A local energy with a node for a sextic potential on the line

(a) A particle on the line has H = −d²/dx² + V with V = 9x⁶ + 4x⁴ + x²/4 (ħ²/2m = 1). E₀ < E₁ < … are its levels among even states. Bound the excited level E₁.
(b) As in (a), with V = 9x⁶ + 4x⁴ + x².
(c) As in (a), with V = 9x⁶ + 4x⁴ + 9x².

Bounds are rounded outwards (lower ones down, upper ones up). Gaps and percentages come from the rounded numbers as printed.

(a) By symmetry all formulas are written for x > 0.

Let ξ = P exp(−∫W dx) have one node in x > 0. States that vanish at ξ's node form a subspace of codimension one, on which Barta's argument works on each side, so E₁ ≥ inf U with U = Hξ/ξ = V + W′ − W² + (2WP′ − P″)/P. W is chosen to cancel the pole, and primes mean d/dx.

Take P = x² − 1/8 and W = 4x. Then
  2WP′ − P″ = 16x² − 2 = 16(x² − 1/8)
  V + W′ − W² = 9x⁶ + 4x⁴ − 63x²/4 + 4
  U = 9x⁶ + 4x⁴ − 63x²/4 + 20
  U − 55/4 = 9x⁶ + 4x⁴ − 63x²/4 + 25/4 = 9x²(x² − 2/3)² + 16(x² − 5/8)² + x²/4 ≥ 0
so E₁ ≥ 55/4 = 13.75.

Take P = x² − 1/7 and W = 2x³ + 45x/14. Then
  2WP′ − P″ = 8x⁴ + 90x²/7 − 2 = (8x² + 14)(x² − 1/7)
  V + W′ − W² = 5x⁶ − 62x⁴/7 − 200x²/49 + 45/14
  U = 5x⁶ − 62x⁴/7 + 192x²/49 + 241/14
  U − 103/6 = 5x⁶ − 62x⁴/7 + 192x²/49 + 1/21 = 5x²(x² − 9/10)² + (1/7)(x² − 1/2)² + 11x²/980 + 1/84 ≥ 0
so E₁ ≥ 103/6 > 17.16.

Upper bound. The eigenvalues of H on any two-dimensional subspace, its Ritz values, lie above E₀ and E₁ in turn. Take φ = e^(−5x²/2) and the orthogonal χ = (x² − 1/10)φ. Matrix elements are taken as (g, Hh) = ∫(g′h′ + Vgh). Averaging over the normalized φ², ⟨xⁿ⁺²⟩/⟨xⁿ⟩ = (n + 1)/10, so ⟨x²⟩ = 1/10, ⟨x⁴⟩ = 3/100, ⟨x⁶⟩ = 3/200, ⟨x⁸⟩ = 21/2000 and ⟨x¹⁰⟩ = 189/20000. Then
  (φ, Hφ) = ⟨9x⁶ + 4x⁴ + 101x²/4⟩ = 27/200 + 3/25 + 101/40 = 139/50
  (φ, Hχ) = ⟨9x⁸ + 31x⁶/10 + 497x⁴/20 − 501x²/40⟩ = 189/2000 + 93/2000 + 1491/2000 − 501/400 = −183/500
  (χ, Hχ) = ⟨9x¹⁰ + 11x⁸/5 + 1227x⁶/50 − 2501x⁴/100 + 2501x²/400⟩ = 1701/20000 + 231/10000 + 3681/10000 − 7503/10000 + 2501/4000 = 439/1250
  ‖χ‖² = ⟨x⁴ − x²/5 + 1/100⟩ = 3/100 − 1/50 + 1/100 = 1/50
The Ritz values solve (E − 139/50)(E − 439/25) = 33489/5000, so E₀ ≤ 1017/100 − √((739/100)² + 33489/5000) < 2.34 and E₁ ≤ 1017/100 + √((739/100)² + 33489/5000) < 18.01.

So 17.16 ≤ E₁ ≤ 18.01, a gap of 5.6% of the spacing E₁ − E₀ (15.2). Numerically (uncertified) E₁ ≈ 17.489. On the same scale the lower bounds 13.75 and 17.16 miss it by 25% and 2.2%, and the upper by 3.4%.

(b) Take P = x² − 1/8 and W = 4x. Then
  2WP′ − P″ = 16x² − 2 = 16(x² − 1/8)
  V + W′ − W² = 9x⁶ + 4x⁴ − 15x² + 4
  U = 9x⁶ + 4x⁴ − 15x² + 20
  U − 57/4 = 9x⁶ + 4x⁴ − 15x² + 23/4 = (x² − 2/3)²(9x² + 9) + 7(x² − 1/2)² ≥ 0
so E₁ ≥ 57/4 = 14.25.

Upper bound. Take φ = e^(−5x²/2) and the orthogonal χ = (x² − 1/10)φ. Averaging over the normalized φ², ⟨xⁿ⁺²⟩/⟨xⁿ⟩ = (n + 1)/10, so ⟨x²⟩ = 1/10, ⟨x⁴⟩ = 3/100, ⟨x⁶⟩ = 3/200, ⟨x⁸⟩ = 21/2000 and ⟨x¹⁰⟩ = 189/20000. Then
  (φ, Hφ) = ⟨9x⁶ + 4x⁴ + 26x²⟩ = 27/200 + 3/25 + 13/5 = 571/200
  (φ, Hχ) = ⟨9x⁸ + 31x⁶/10 + 128x⁴/5 − 63x²/5⟩ = 189/2000 + 93/2000 + 96/125 − 63/50 = −351/1000
  (χ, Hχ) = ⟨9x¹⁰ + 11x⁸/5 + 2529x⁶/100 − 629x⁴/25 + 313x²/50⟩ = 1701/20000 + 231/10000 + 7587/20000 − 1887/2500 + 313/500 = 3587/10000
  ‖χ‖² = ⟨x⁴ − x²/5 + 1/100⟩ = 3/100 − 1/50 + 1/100 = 1/50
The Ritz values solve (E − 571/200)(E − 3587/200) = 123201/20000, so E₀ ≤ 2079/200 − √((377/50)² + 123201/20000) < 2.46 and E₁ ≤ 2079/200 + √((377/50)² + 123201/20000) < 18.34.

So 14.25 ≤ E₁ ≤ 18.34, a gap of 27% of the spacing E₁ − E₀ (15.4). Numerically (uncertified) E₁ ≈ 17.853. On the same scale the lower bound misses it by 23%, and the upper by 3.2%.

(c) Take P = x² − 1/8 and W = 4x. Then
  2WP′ − P″ = 16x² − 2 = 16(x² − 1/8)
  V + W′ − W² = 9x⁶ + 4x⁴ − 7x² + 4
  U = 9x⁶ + 4x⁴ − 7x² + 20
  U − 92/5 = 9x⁶ + 4x⁴ − 7x² + 8/5 = 9x²(x² − 1/3)² + 10(x² − 2/5)² ≥ 0
so E₁ ≥ 92/5 = 18.4.

Upper bound. Take φ = e^(−5x²/2) and the orthogonal χ = (x² − 1/10)φ. Averaging over the normalized φ², ⟨xⁿ⁺²⟩/⟨xⁿ⟩ = (n + 1)/10, so ⟨x²⟩ = 1/10, ⟨x⁴⟩ = 3/100, ⟨x⁶⟩ = 3/200, ⟨x⁸⟩ = 21/2000 and ⟨x¹⁰⟩ = 189/20000. Then
  (φ, Hφ) = ⟨9x⁶ + 4x⁴ + 34x²⟩ = 27/200 + 3/25 + 17/5 = 731/200
  (φ, Hχ) = ⟨9x⁸ + 31x⁶/10 + 168x⁴/5 − 67x²/5⟩ = 189/2000 + 93/2000 + 126/125 − 67/50 = −191/1000
  (χ, Hχ) = ⟨9x¹⁰ + 11x⁸/5 + 3329x⁶/100 − 669x⁴/25 + 317x²/50⟩ = 1701/20000 + 231/10000 + 9987/20000 − 2007/2500 + 317/500 = 4387/10000
  ‖χ‖² = ⟨x⁴ − x²/5 + 1/100⟩ = 3/100 − 1/50 + 1/100 = 1/50
The Ritz values solve (E − 731/200)(E − 4387/200) = 36481/20000, so E₀ ≤ 2559/200 − √((457/50)² + 36481/20000) < 3.56 and E₁ ≤ 2559/200 + √((457/50)² + 36481/20000) < 22.04.

So 18.40 ≤ E₁ ≤ 22.04, a gap of 20% of the spacing E₁ − E₀ (18.1). Numerically (uncertified) E₁ ≈ 21.594. On the same scale the lower bound misses it by 18%, and the upper by 2.5%.